A lower bound worked in full for triplet GaH₂⁻ with Ga–H1 at 2.7 Å, (4e, 4o)

The model geometry, chosen for the triplet, is C2v, with these bond lengths in Å: each Ga–H 1.61. Angle: H1–Ga–H2 120°. From there Ga–H1 is set to 2.7 Å, the pieces moving rigidly. H is the Coulomb Hamiltonian of 4 electrons in the 4 natural orbitals of a ³A″ CASSCF/cc-pVDZ solution, with 15 inner orbitals (11 a′, 4 a″) kept full.

Orbitals (Cs labels; main atomic weights):
1 (a′): σ(Ga–H1); H1 1s 53%, Ga 4p 23%
2 (a′): σ*(Ga–H1); Ga 4p 40%, Ga 4s 33%
3 (a″): Ga 4pπ
4 (a′): σ*(Ga–H1); Ga 4p 64%, H1 1s 27%

With E_pq = Σ_σ a†_pσ a_qσ, and leaving out the constant energy of the nuclei and inner orbitals, H = Σ h_pq E_pq + ½ Σ (pq|rs)(E_pq E_rs − δ_qr E_ps). The integrals below, rounded to whole millihartrees (mEh), define this finite model, whose lower bounds say nothing about the continuum. Those not related to them by permutation symmetry are zero.
h₁₁ = −942, h₂₂ = −795, h₃₃ = −651, h₄₄ = −672, h₁₂ = −13, h₁₄ = −16, h₂₄ = −70
(11|11) = 369, (22|22) = 303, (33|33) = 276, (44|44) = 346, (11|22) = 264, (11|33) = 213, (11|44) = 342, (22|33) = 251, (22|44) = 270, (33|44) = 227
(12|12) = 73, (13|13) = 16, (14|14) = 86, (23|23) = 31, (24|24) = 58, (34|34) = 11
(11|12) = 62, (11|14) = 48, (11|24) = 72, (12|14) = 58, (12|22) = −23, (12|24) = 52, (12|33) = −39, (12|44) = 45, (13|23) = −18, (13|34) = −7, (14|22) = 12, (14|24) = 41, (14|33) = −29, (14|44) = 39, (22|24) = −7, (23|34) = −2, (24|33) = −18, (24|44) = 54

Enclose its lowest triplet energy E by a trial state and a certificate short enough to check.

Energy bounds are rounded outwards (lower ones down, upper ones up), and floors on eigenvalues and the certificate's constant are rounded down. Gaps come from the printed energies.

The determinant Φ with occupations |2110⟩ and parallel open spins has E₀ = 2h₁₁ + h₂₂ + h₃₃ + (11|11) + 2(11|22) + 2(11|33) + (22|33) − (12|12) − (13|13) − (23|23) = −1876. These orthogonal functions have its spin:
E₄₁²Φ/2, with coupling to Φ (14|14) = 86, lies −2h₁₁ + 2h₄₄ − (11|11) + (44|44) − 2(11|22) − 2(11|33) + 2(22|44) + 2(33|44) + (12|12) + (13|13) − (24|24) − (34|34) = 577 above it
E₂₁E₄₂Φ, with squared norm 2 and coupling to Φ −h₁₄ − (11|14) + 2(12|24) + (13|34) − (14|22) − (14|33) = 82
E₂₁E₄₁Φ, with coupling to Φ (12|14) = 58
E₄₁E₄₂Φ, with coupling to Φ (14|24) = 41
On Φ and these, H − E₀ has the lower triangle [0; 86, 577; 82, −58, 699; 58, −41, 83, 435; 41, −15, 96, −52, 523]. The coefficients 1, −0.16, −0.1, −0.13, −0.07 give E ≤ −1876 − 34.4066/1.0674 ≤ −1908.23. Full CI, which is numerically exact, gives E ≤ −1910.796, so the correlation energy E₀ − E is 34.796 mEh.

On 4 electrons, H is a sum over pairs of K = (h + h′)/3 + v, where h and h′ act on the pair's two electrons and v is their repulsion. A triplet has on average 2 singlet and 4 triplet pairs. Each costs at least K's lowest eigenvalue for its spin (the D condition). The normalized pair 11 has 2×(−942)/3 + 369 = −259.0, and 12 has (−942 − 795)/3 + 264 ± 73. Here are K's blocks, as rounded lower triangles, each with a floor on its eigenvalues that was proved by exact elimination.
Singlet 11, 12, 14, 22, 24, 33, 44: [−259.0; 81.6, −242.0; 60.3, 106.7, −110.0; 73.0, −38.7, 73.5, −227.0; 82.0, 58.7, 81.7, −42.9, −161.0; 16.0, −25.5, −9.9, 31.0, −2.8, −158.0; 86.0, 58.0, 47.6, 58.0, 43.4, 11.0, −102.0] ≥ −404.0
Singlet 13, 23, 34: [−302.0; −61.3, −200.0; −41.3, −43.3, −203.0] ≥ −352.1
Triplet 12, 14, 24: [−388.0; −9.3, −282.0; 45.3, −0.3, −277.0] ≥ −404.8
Triplet 13, 23, 34: [−334.0; −25.3, −262.0; 27.3, 39.3, −225.0] ≥ −354.0
So E ≥ −2×404.0 − 4×404.8 = −2427.2, a gap of 1484% of the correlation energy.

Holes give the Q condition. The full shell has the Fock elements F₁₁ = −942 + 369 + 2×264 − 73 + 2×213 − 16 + 2×342 − 86 = 890, F₂₂ = −795 + 303 + 2×264 − 73 + 2×251 − 31 + 2×270 − 58 = 916, F₃₃ = −651 + 276 + 2×213 − 16 + 2×251 − 31 + 2×227 − 11 = 949, F₄₄ = −672 + 346 + 2×342 − 86 + 2×270 − 58 + 2×227 − 11 = 1197, F₁₂ = 15, F₁₄ = −8 and F₂₄ = 29, and the energy tr(h + F) = 892. Its 4 holes have −F for h and the same repulsion, and form 2 singlet and 4 triplet pairs.
Singlet 11, 12, 14, 22, 24, 33, 44: [−224.3; 80.6, −265.0; 71.7, 120.3, −267.7; 73.0, −39.6, 73.5, −307.7; 82.0, 66.7, 81.0, −23.6, −376.3; 16.0, −25.5, −9.9, 31.0, −2.8, −356.7; 86.0, 58.0, 58.9, 58.0, 62.7, 11.0, −452.0] ≥ −514.9
Singlet 13, 23, 34: [−384.0; −62.0, −339.7; −33.3, −29.7, −477.3] ≥ −503.5
Triplet 12, 14, 24: [−411.0; 4.3, −439.7; 37.3, −1.0, −492.3] ≥ −507.0
Triplet 13, 23, 34: [−416.0; −26.0, −401.7; 19.3, 25.7, −499.3] ≥ −512.5
So E ≥ 892 − 2×514.9 − 4×512.5 = −2187.8, a gap of 796%.

Subtracting squares first does better. Let γ_pq = ⟨E_pq⟩ and Γ_pq,rs = Σ_στ ⟨a†_pσ a†_qτ a_sτ a_rσ⟩ = Γ_qp,sr = Γ_rs,pq in a real state, so that ⟨H⟩ = Σ h_pq γ_pq + ½ Σ (pr|qs) Γ_pq,rs. ‖B‖² is ⟨B†B⟩ summed over any spin components, and P†_pq = a†_p↑a†_q↓ + a†_q↑a†_p↓ (one term if p = q).
s₁ = ‖P†₂₂ + 0.64P†₁₁ + 0.47P†₁₄ + 0.16P†₄₄‖² = 1.877 − 0.6305γ₁₁ − γ₂₂ − 0.2465γ₄₄ − 0.752γ₁₄ + 0.2048Γ₁₁,₁₁ + 0.2209Γ₁₄,₁₄ + 0.2209Γ₁₄,₄₁ + 0.5Γ₂₂,₂₂ + 0.0128Γ₄₄,₄₄ + 0.6016Γ₁₁,₁₄ + 0.64Γ₁₁,₂₂ + 0.1024Γ₁₁,₄₄ + 0.94Γ₁₄,₂₂ + 0.1504Γ₁₄,₄₄ + 0.16Γ₂₂,₄₄
s₂ = ‖P†₁₁ + 0.56P†₁₂ + 0.27P†₄₄ + 0.26P†₂₄‖² = 1.8353 − 1.3136γ₁₁ − 0.3812γ₂₂ − 0.1405γ₄₄ − 1.12γ₁₂ − 0.2912γ₁₄ − 0.1404γ₂₄ + 0.5Γ₁₁,₁₁ + 0.3136Γ₁₂,₁₂ + 0.3136Γ₁₂,₂₁ + 0.0676Γ₂₄,₂₄ + 0.0676Γ₂₄,₄₂ + 0.03645Γ₄₄,₄₄ + 1.12Γ₁₁,₁₂ + 0.52Γ₁₁,₂₄ + 0.27Γ₁₁,₄₄ + 0.2912Γ₁₂,₂₄ + 0.2912Γ₁₂,₄₂ + 0.3024Γ₁₂,₄₄ + 0.1404Γ₂₄,₄₄
s₃ = ‖P†₁₄ + 0.9P†₁₂ + 0.2P†₂₄ + 0.08P†₄₄‖² = 3.7064 − 1.81γ₁₁ − 0.85γ₂₂ − 1.0464γ₄₄ − 0.4γ₁₂ − 0.52γ₁₄ − 1.832γ₂₄ + 0.81Γ₁₂,₁₂ + 0.81Γ₁₂,₂₁ + Γ₁₄,₁₄ + Γ₁₄,₄₁ + 0.04Γ₂₄,₂₄ + 0.04Γ₂₄,₄₂ + 0.0032Γ₄₄,₄₄ + 1.8Γ₁₂,₁₄ + 0.36Γ₁₂,₂₄ + 1.8Γ₁₂,₄₁ + 0.36Γ₁₂,₄₂ + 0.144Γ₁₂,₄₄ + 0.4Γ₁₄,₂₄ + 0.4Γ₁₄,₄₂ + 0.16Γ₁₄,₄₄ + 0.032Γ₂₄,₄₄
s₄ = ‖P†₁₃ − 0.67P†₂₃ − 0.06P†₃₄‖² = 2.905 − γ₁₁ − 0.4489γ₂₂ − 1.4525γ₃₃ − 0.0036γ₄₄ + 1.34γ₁₂ + 0.12γ₁₄ − 0.0804γ₂₄ + Γ₁₃,₁₃ + Γ₁₃,₃₁ + 0.4489Γ₂₃,₂₃ + 0.4489Γ₂₃,₃₂ + 0.0036Γ₃₄,₃₄ + 0.0036Γ₃₄,₄₃ − 1.34Γ₁₃,₂₃ − 1.34Γ₁₃,₃₂ − 0.12Γ₁₃,₃₄ − 0.12Γ₁₃,₄₃ + 0.0804Γ₂₃,₃₄ + 0.0804Γ₂₃,₄₃
s₅ = ‖P†₁₁ + 0.63P†₁₄ + 0.2P†₄₄ + 0.17P†₂₄‖² = 1.8916 − 1.3969γ₁₁ − 0.0289γ₂₂ − 0.4658γ₄₄ − 0.2142γ₁₂ − 1.512γ₁₄ − 0.068γ₂₄ + 0.5Γ₁₁,₁₁ + 0.3969Γ₁₄,₁₄ + 0.3969Γ₁₄,₄₁ + 0.0289Γ₂₄,₂₄ + 0.0289Γ₂₄,₄₂ + 0.02Γ₄₄,₄₄ + 1.26Γ₁₁,₁₄ + 0.34Γ₁₁,₂₄ + 0.2Γ₁₁,₄₄ + 0.2142Γ₁₄,₂₄ + 0.2142Γ₁₄,₄₂ + 0.252Γ₁₄,₄₄ + 0.068Γ₂₄,₄₄
s₆ = ‖E₃₄ + 0.35E₂₃ − 0.13E₃₁ + 0.12E₃₂‖² = 0.0169γ₁₁ + 0.0144γ₂₂ + 0.1225γ₃₃ + γ₄₄ − 0.0312γ₁₂ − 0.26γ₁₄ + 0.24γ₂₄ + 0.0169Γ₁₃,₃₁ + 0.1369Γ₂₃,₃₂ + Γ₃₄,₄₃ − 0.091Γ₁₂,₃₃ − 0.0312Γ₁₃,₃₂ − 0.26Γ₁₃,₃₄ + 0.084Γ₂₂,₃₃ + 0.24Γ₂₃,₃₄ + 0.7Γ₂₄,₃₃
s₇ = ‖E₂₄ − 0.39E₂₂ + 0.31E₂₁ + 0.21E₁₁‖² = 0.1402γ₁₁ + 0.1521γ₂₂ + γ₄₄ − 0.2418γ₁₂ + 0.62γ₁₄ − 0.78γ₂₄ + 0.0441Γ₁₁,₁₁ − 0.1638Γ₁₂,₁₂ + 0.0961Γ₁₂,₂₁ + 0.1521Γ₂₂,₂₂ + Γ₂₄,₄₂ + 0.1302Γ₁₁,₁₂ + 0.42Γ₁₂,₁₄ − 0.2418Γ₁₂,₂₂ + 0.62Γ₁₂,₂₄ − 0.78Γ₂₂,₂₄
s₈ = ‖E₂₃ + 0.36E₁₃‖² = 1.1296γ₃₃ + 0.1296Γ₁₃,₃₁ + Γ₂₃,₃₂ + 0.72Γ₁₃,₃₂
s₉ = ‖−0.67E₃₃ + 0.35E₂₄ − 0.35E₂₂ + 1‖² = 1 − 0.5775γ₂₂ − 0.8911γ₃₃ + 0.1225γ₄₄ + 0.455γ₂₄ + 0.1225Γ₂₂,₂₂ + 0.469Γ₂₃,₂₃ + 0.1225Γ₂₄,₄₂ + 0.4489Γ₃₃,₃₃ − 0.245Γ₂₂,₂₄ − 0.469Γ₂₃,₄₃
s₁₀ = ‖P†₃₃ + 0.91P†₂₂ + 0.66P†₁₁ − 0.62P†₁₂‖² = 3.0325 − 0.82γ₁₁ − 1.2125γ₂₂ − γ₃₃ + 1.9468γ₁₂ + 0.2178Γ₁₁,₁₁ + 0.3844Γ₁₂,₁₂ + 0.3844Γ₁₂,₂₁ + 0.41405Γ₂₂,₂₂ + 0.5Γ₃₃,₃₃ − 0.8184Γ₁₁,₁₂ + 0.6006Γ₁₁,₂₂ + 0.66Γ₁₁,₃₃ − 1.1284Γ₁₂,₂₂ − 1.24Γ₁₂,₃₃ + 0.91Γ₂₂,₃₃

In ⟨H⟩ − 73.7s₁ − 134.1s₂ − 54s₃ − 40.5s₄ − 59s₅ − 34s₆ − 39s₇ − 27.1s₈ − 66s₉ − 23s₁₀, these coefficients change:
constant: −1.877×73.7 − 1.8353×134.1 − 3.7064×54 − 2.905×40.5 − 1.8916×59 − 66 − 3.0325×23 ≥ −949.6
γ₁₁: −942 + 0.6305×73.7 + 1.3136×134.1 + 1.81×54 + 40.5 + 1.3969×59 − 0.0169×34 − 0.1402×39 + 0.82×23 ≈ −485.9
γ₂₂: −795 + 73.7 + 0.3812×134.1 + 0.85×54 + 0.4489×40.5 + 0.0289×59 − 0.0144×34 − 0.1521×39 + 0.5775×66 + 1.2125×23 ≈ −544.81
γ₃₃: −651 + 1.4525×40.5 − 0.1225×34 − 1.1296×27.1 + 0.8911×66 + 23 ≈ −545.14
γ₄₄: −672 + 0.2465×73.7 + 0.1405×134.1 + 1.0464×54 + 0.0036×40.5 + 0.4658×59 − 34 − 39 − 0.1225×66 ≈ −631.94
γ₁₂: −26 + 1.12×134.1 + 0.4×54 − 1.34×40.5 + 0.2142×59 + 0.0312×34 + 0.2418×39 − 1.9468×23 ≈ 69.87
γ₁₄: −32 + 0.752×73.7 + 0.2912×134.1 + 0.52×54 − 0.12×40.5 + 1.512×59 + 0.26×34 − 0.62×39 ≈ 159.56
γ₂₄: −140 + 0.1404×134.1 + 1.832×54 + 0.0804×40.5 + 0.068×59 − 0.24×34 + 0.78×39 − 0.455×66 ≈ −22.75
Γ₁₁,₁₁: 184.5 − 0.2048×73.7 − 0.5×134.1 − 0.5×59 − 0.0441×39 − 0.2178×23 ≈ 66.13
Γ₁₂,₁₂: 264 − 0.3136×134.1 − 0.81×54 + 0.1638×39 − 0.3844×23 ≈ 175.75
Γ₁₂,₂₁: 73 − 0.3136×134.1 − 0.81×54 − 0.0961×39 − 0.3844×23 ≈ −25.38
Γ₁₃,₁₃: 213 − 40.5 = 172.5
Γ₁₃,₃₁: 16 − 40.5 − 0.0169×34 − 0.1296×27.1 ≈ −28.59
Γ₁₄,₁₄: 342 − 0.2209×73.7 − 54 − 0.3969×59 ≈ 248.3
Γ₁₄,₄₁: 86 − 0.2209×73.7 − 54 − 0.3969×59 ≈ −7.7
Γ₂₂,₂₂: 151.5 − 0.5×73.7 − 0.1521×39 − 0.1225×66 − 0.41405×23 ≈ 91.11
Γ₂₃,₂₃: 251 − 0.4489×40.5 − 0.469×66 ≈ 201.87
Γ₂₃,₃₂: 31 − 0.4489×40.5 − 0.1369×34 − 27.1 ≈ −18.94
Γ₂₄,₂₄: 270 − 0.0676×134.1 − 0.04×54 − 0.0289×59 ≈ 257.07
Γ₂₄,₄₂: 58 − 0.0676×134.1 − 0.04×54 − 0.0289×59 − 39 − 0.1225×66 ≈ −2.02
Γ₃₃,₃₃: 138 − 0.4489×66 − 0.5×23 ≈ 96.87
Γ₃₄,₃₄: 227 − 0.0036×40.5 ≈ 226.85
Γ₃₄,₄₃: 11 − 0.0036×40.5 − 34 ≈ −23.15
Γ₄₄,₄₄: 173 − 0.0128×73.7 − 0.03645×134.1 − 0.0032×54 − 0.02×59 ≈ 165.82
Γ₁₁,₁₂: 124 − 1.12×134.1 − 0.1302×39 + 0.8184×23 ≈ −12.45
Γ₁₁,₁₄: 96 − 0.6016×73.7 − 1.26×59 ≈ −22.68
Γ₁₁,₂₂: 73 − 0.64×73.7 − 0.6006×23 ≈ 12.02
Γ₁₁,₂₄: 116 − 0.52×134.1 − 0.34×59 ≈ 26.21
Γ₁₁,₃₃: 16 − 0.66×23 = 0.82
Γ₁₁,₄₄: 86 − 0.1024×73.7 − 0.27×134.1 − 0.2×59 ≈ 30.45
Γ₁₂,₁₄: 144 − 1.8×54 − 0.42×39 = 30.42
Γ₁₂,₂₂: −46 + 0.2418×39 + 1.1284×23 ≈ −10.62
Γ₁₂,₂₄: 104 − 0.2912×134.1 − 0.36×54 − 0.62×39 ≈ 21.33
Γ₁₂,₃₃: −36 + 0.091×34 + 1.24×23 ≈ −4.39
Γ₁₂,₄₁: 116 − 1.8×54 = 18.8
Γ₁₂,₄₂: 24 − 0.2912×134.1 − 0.36×54 ≈ −34.49
Γ₁₂,₄₄: 82 − 0.3024×134.1 − 0.144×54 ≈ 33.67
Γ₁₃,₂₃: −78 + 1.34×40.5 = −23.73
Γ₁₃,₃₂: −36 + 1.34×40.5 + 0.0312×34 − 0.72×27.1 ≈ −0.18
Γ₁₃,₃₄: −14 + 0.12×40.5 + 0.26×34 = −0.3
Γ₁₃,₄₃: −58 + 0.12×40.5 = −53.14
Γ₁₄,₂₂: 104 − 0.94×73.7 ≈ 34.72
Γ₁₄,₂₄: 90 − 0.4×54 − 0.2142×59 ≈ 55.76
Γ₁₄,₄₂: 82 − 0.4×54 − 0.2142×59 ≈ 47.76
Γ₁₄,₄₄: 78 − 0.1504×73.7 − 0.16×54 − 0.252×59 ≈ 43.41
Γ₂₂,₂₄: −14 + 0.78×39 + 0.245×66 = 32.59
Γ₂₂,₃₃: 31 − 0.084×34 − 0.91×23 ≈ 7.21
Γ₂₂,₄₄: 58 − 0.16×73.7 ≈ 46.21
Γ₂₃,₃₄: −4 − 0.0804×40.5 − 0.24×34 ≈ −15.42
Γ₂₃,₄₃: −36 − 0.0804×40.5 + 0.469×66 ≈ −8.3
Γ₂₄,₃₃: −4 − 0.7×34 = −27.8
Γ₂₄,₄₄: 108 − 0.1404×134.1 − 0.032×54 − 0.068×59 ≈ 83.43
Sharing each, unrounded, among its equal moments gives new integrals, and a new K.
Singlet 11, 12, 14, 22, 24, 33, 44: [−191.68; 7.67, −193.20; 21.57, 20.82, −132.01; 12.02, 8.96, 24.55, −180.99; 18.53, 20.01, 63.41, 17.68, −137.20; 0.82, −3.10, −9.90, 7.21, −19.66, −169.68; 30.45, 23.81, 68.30, 46.21, 53.63, 11.00, −89.66] ≥ −200.90
Singlet 13, 23, 34: [−199.77; −0.31, −180.39; −0.13, −15.65, −188.65] ≥ −200.79
Triplet 12, 14, 24: [−142.44; 2.02, −116.62; 1.32, 15.65, −133.17] ≥ −142.69
Triplet 13, 23, 34: [−142.59; −0.13, −142.52; −0.17, 0.23, −142.36] ≥ −142.70
So E ≥ −949.6 − 2×200.90 − 4×142.70 = −1922.20, a gap of 33%, and with the short trial state −1922.20 ≤ E ≤ −1908.23.

What each square buys, with the weights optimized afresh each time:
square | E ≥ with those up to it | E ≥ with all but it
s₁ | −2205 | −2010.8
s₂ | −2094.3 | −2084.4
s₃ | −2010.4 | −2030.4
s₄ | −1993.3 | −1979.0
s₅ | −1980.8 | −1967.7
s₆ | −1973.5 | −1947.1
s₇ | −1955.1 | −1962.7
s₈ | −1948.8 | −1952.5
s₉ | −1941.8 | −1948.7
s₁₀ | −1921.6 | −1941.8

A semidefinite program over all squares of aa, a†a† and a†a (DQG) certifies −1914.68 (a gap of 11%, in 0.04 s). Adding T1 and T2′, the sums of two squares of cubic operators whose three-electron terms cancel, gives −1910.797 (within 0.002 mEh).